Is the CCSD density matrix that of any state? Cyclic CH₄N₂ with N1–N2 at 2.1 Å, (6e, 6o)

The model geometry is C2, with these bond lengths in Å: each C–N 1.43; N1–N2 1.46; C–H1, C–H2 1.09; N1–H3, N2–H4 1.02. Angles: H1–C–N1 115°, H2–C–N1 120°, H3–N1–C 110°. Dihedrals: N2–C–N1–H3 −97°, H1–C–N1–N2 about −112°, H2–C–N1–N2 about 104°. From there N1–N2 is set to 2.1 Å, with the other exactly given coordinates fixed. H is the Coulomb Hamiltonian of 6 electrons in the 6 natural orbitals of a ¹A CASSCF/cc-pVDZ solution, with 9 inner orbitals (5 a, 4 b) kept full. This finite model is defined by its integrals in double precision, and its lower bounds say nothing about the continuum.

Orbitals (C2 labels; main atomic weights):
1 (b): σ(N–H); N 2p 53%, H3/H4 1s 37%
2 (a): σ(N–H); N 2p 56%, H3/H4 1s 37%
3 (a): σ(N1–N2); N 2p 97%
4 (b): σ*(N1–N2); N 2p 99%
5 (a): σ*(N–H); H3/H4 1s 56%, N 2p 27%
6 (b): σ*(N–H); H3/H4 1s 58%, N 2p 27%

The determinant Φ with occupations |222000⟩ lies at −148.9064 hartree. E is H's lowest singlet eigenvalue, in millihartree (mEh) from there, and −E will be called the correlation energy. Which positivity conditions do the CCSD moments break, and does that take the CCSD energy below E?

Energy bounds are rounded outwards (lower ones down, upper ones up), and the Hartree–Fock, MP2, CCSD and CCSD(T) energies towards E. The bounds' gaps, and the percentages that follow, come from the printed numbers.

⟨H⟩ is linear in the one- and two-electron density matrices (the moments), so its minimum under conditions that every state obeys is a lower bound, here certified in interval arithmetic. The minimizing moments are called the optimum. With annihilators a, occupations n = a†a and their total N, ⟨B†B⟩ ≥ 0 for any linear combination B of monomials aa (D), a†a† (Q) or a†a (G). For aaa (T1) or a†aa (T2), the three-electron terms cancel in ⟨B†B + BB†⟩ ≥ 0. The moments are spin-invariant, and obey the sum rules ⟨X(N − 6)⟩ = ⟨XS_z⟩ = 0 for X = 1 or a†a.

Full CI (92 ¹A functions) gives a state Ψ with the leading weights |222000⟩ 0.803, |220200⟩ 0.173, |112011⟩ 0.0076, |211101⟩ 0.0023, |121110⟩ 0.0023, |202020⟩ 0.0021. Ψ proves E ≤ −142.873 and is numerically exact, so a lower bound's gap to that is its own slack. MP2, CCSD (iterated from the CISD amplitudes) and CCSD(T) are floating-point values for the same H, on the restricted Hartree–Fock solution that Φ relaxes to. Its HOMO–LUMO gap is 0.42 hartree. In mEh from Φ, it lies at −0.107, MP2 at −90.177, CCSD at −142.372 and CCSD(T) at −142.601.

The CCSD moments are symmetrized matrix elements between its left (Λ) and right states. They obey the sum rules and give its energy, but since the two states differ, squares need not be positive. Like the optima, they are uncertified. In this selection, n with no arrow counts both spins, and S is an orbital's spin.
rounded mean of | Ψ | CCSD | DQG+T1+T2 | DQG
n₁ | 1.979 | 1.979 | 1.979 | 1.976
n₂ | 1.978 | 1.978 | 1.978 | 1.975
n₃ | 1.642 | 1.643 | 1.642 | 1.643
n₄ | 0.358 | 0.357 | 0.358 | 0.358
n₅ | 0.022 | 0.021 | 0.022 | 0.024
n₆ | 0.021 | 0.021 | 0.022 | 0.024
a†₄↑a†₄↓a₃↓a₃↑ | −0.380 | −0.380 | −0.380 | −0.381
a†₅↑a†₅↓a₂↓a₂↑ | −0.050 | −0.050 | −0.050 | −0.052
a†₆↑a†₆↓a₂↓a₂↑ | −0.049 | −0.049 | −0.049 | −0.051
S₁·S₂ | −0.007 | −0.007 | −0.007 | −0.007

An eigenvalue is the least value of a condition's mean square over B with coefficients of norm 1. For the CCSD moments:
condition | eigenvalue | its operator B
D | −0.00026 | 0.63 a₄↓a₄↑ − 0.50 a₅↓a₅↑ − 0.50 a₆↓a₆↑ + 0.29 a₃↓a₃↑ + …
Q | −0.00018 | 0.72 a†₃↑a†₃↓ − 0.42 a†₂↑a†₂↓ − 0.40 a†₁↑a†₁↓ + 0.33 a†₄↑a†₄↓ + 0.13 a†₂↑a†₃↓ + …
G | −0.00059 | 0.43 a†₂↑a₆↑ + 0.43 a†₂↓a₆↓ + 0.42 a†₁↑a₅↑ + 0.42 a†₁↓a₅↓ + 0.34 a†₃↑a₄↑ + …
T1 | −0.00001 | 0.45 a₅↑a₄↑a₁↓ + 0.44 a₆↑a₄↑a₂↓ − 0.40 a₅↑a₄↓a₁↑ − 0.38 a₆↑a₄↓a₂↑ − 0.24 a₆↓a₅↑a₁↑ + …
T2 | −0.0014 | 0.52 a†₃↓a₄↓a₄↑ − 0.50 n₄↓a₃↑ − 0.50 n₄↑a₃↑ + 0.35 n₃↓a₃↑ − 0.15 n₆↑a₃↑ + …

CCSD violates D, for example on orbitals 3 [σ(N1–N2)], 4 [σ*(N1–N2)] and 6 [σ*(N–H)]. Take B₁ = a₃↓a₃↑, B₂ = a₄↓a₄↑ and B₃ = a₆↓a₆↑.
rounded mean of | Ψ | CCSD
B₁†B₁ = n₃↑n₃↓ | 0.81861 | 0.81923
B₂†B₂ = n₄↑n₄↓ | 0.17688 | 0.17614
B₃†B₃ = n₆↑n₆↓ | 0.00480 | 0.00469
B₁†B₂ = a†₃↑a†₃↓a₄↓a₄↑ | −0.38016 | −0.37983
B₁†B₃ = a†₃↑a†₃↓a₆↓a₆↑ | −0.00239 | −0.00216
B₂†B₃ = a†₄↑a†₄↓a₆↓a₆↑ | 0.00167 | 0.00171
For B = 6B₁ + 13B₂ − 2B₃, the last column gives ⟨B†B⟩ = 36×0.81923 + 169×0.17614 + 4×0.00469 − 156×0.37983 + 24×0.00216 − 52×0.00171 = −0.01186, against 0.04744 in Ψ.

CCSD violates Q, for example on orbitals 3 [σ(N1–N2)] and 4 [σ*(N1–N2)]. Take B₁ = a†₄↑a†₄↓ and B₂ = a†₃↑a†₃↓.
rounded mean of | Ψ | CCSD
B₁†B₁ = (1−n₄↑)(1−n₄↓) = 1 − n₄↑ − n₄↓ + n₄↑n₄↓ | 0.81846 | 0.81909
B₂†B₂ = (1−n₃↑)(1−n₃↓) = 1 − n₃↑ − n₃↓ + n₃↑n₃↓ | 0.17675 | 0.17602
B₁†B₂ = a₄↓a₄↑a†₃↑a†₃↓ = a†₃↑a†₃↓a₄↓a₄↑ | −0.38016 | −0.37983
In the last column the cross term's size exceeds the Cauchy–Schwarz limit √(0.81909×0.17602) = 0.37971. For B = 6B₁ + 13B₂, ⟨B†B⟩ = 36×0.81909 + 169×0.17602 − 156×0.37983 = −0.01886, against 0.03035 in Ψ.

CCSD violates G, for example on orbitals 2 [σ(N–H)], 3 [σ(N1–N2)], 4 [σ*(N1–N2)] and 6 [σ*(N–H)]. Take B₁ = a†₄↑a₂↓ and B₂ = a†₃↑a₆↓.
rounded mean of | Ψ | CCSD
B₁†B₁ = n₂↓(1−n₄↑) = n₂↓ − n₂↓n₄↑ | 0.812462 | 0.811315
B₂†B₂ = (1−n₃↑)n₆↓ = n₆↓ − n₃↑n₆↓ | 0.002608 | 0.000710
B₁†B₂ = a†₂↓a₄↑a†₃↑a₆↓ = a†₂↓a†₃↑a₆↓a₄↑ | −0.025062 | −0.024246
In the last column the cross term's size exceeds the Cauchy–Schwarz limit √(0.811315×0.000710) = 0.024001. For B = B₁ + 31B₂, ⟨B†B⟩ = 0.811315 + 961×0.000710 − 62×0.024246 = −0.009627, against 1.764906 in Ψ.

The lower bounds L are:
conditions | L | gap over −E | seconds
DQ | −607.790 | 325% | 0.05
DQG | −147.500 | 3.2% | 0.1
DQG+T1 | −143.728 | 0.60% | 0.2
DQG+T1+T2 | −142.944 | 0.050% | 0.7
Each comes with an identity ⟨H⟩ − L = a sum of squares, which holds for any moments that obey the sum rules. Split by condition, the certificates found give, in mEh:
certificate | moments | D | Q | G | T1 | T2 | rounding | ⟨H⟩ − L
DQ | Ψ | 244.100 | 220.817 | – | – | – | 0.000 | 464.917
DQ | CCSD | 245.413 | 220.006 | – | – | – | −0.001 | 465.418
DQG | Ψ | 0.905 | 0.543 | 3.178 | – | – | 0.001 | 4.627
DQG | CCSD | 0.817 | 0.338 | 3.973 | – | – | 0.000 | 5.128
DQG+T1 | Ψ | 0.010 | 0.091 | 0.345 | 0.409 | – | 0.000 | 0.855
DQG+T1 | CCSD | −0.028 | −0.048 | 1.006 | 0.425 | – | 0.001 | 1.356
DQG+T1+T2 | Ψ | 0.001 | 0.001 | 0.044 | 0.002 | 0.023 | 0.000 | 0.071
DQG+T1+T2 | CCSD | 0.000 | 0.000 | 0.306 | 0.008 | 0.258 | 0.000 | 0.572

CCSD is at least 0.501 mEh above E (about 0.35% of −E), although no state has its moments. CCSD(T) is at least 0.272 mEh above E (about 0.19% of −E). MP2 is at least 52.696 mEh above E (about 37% of −E).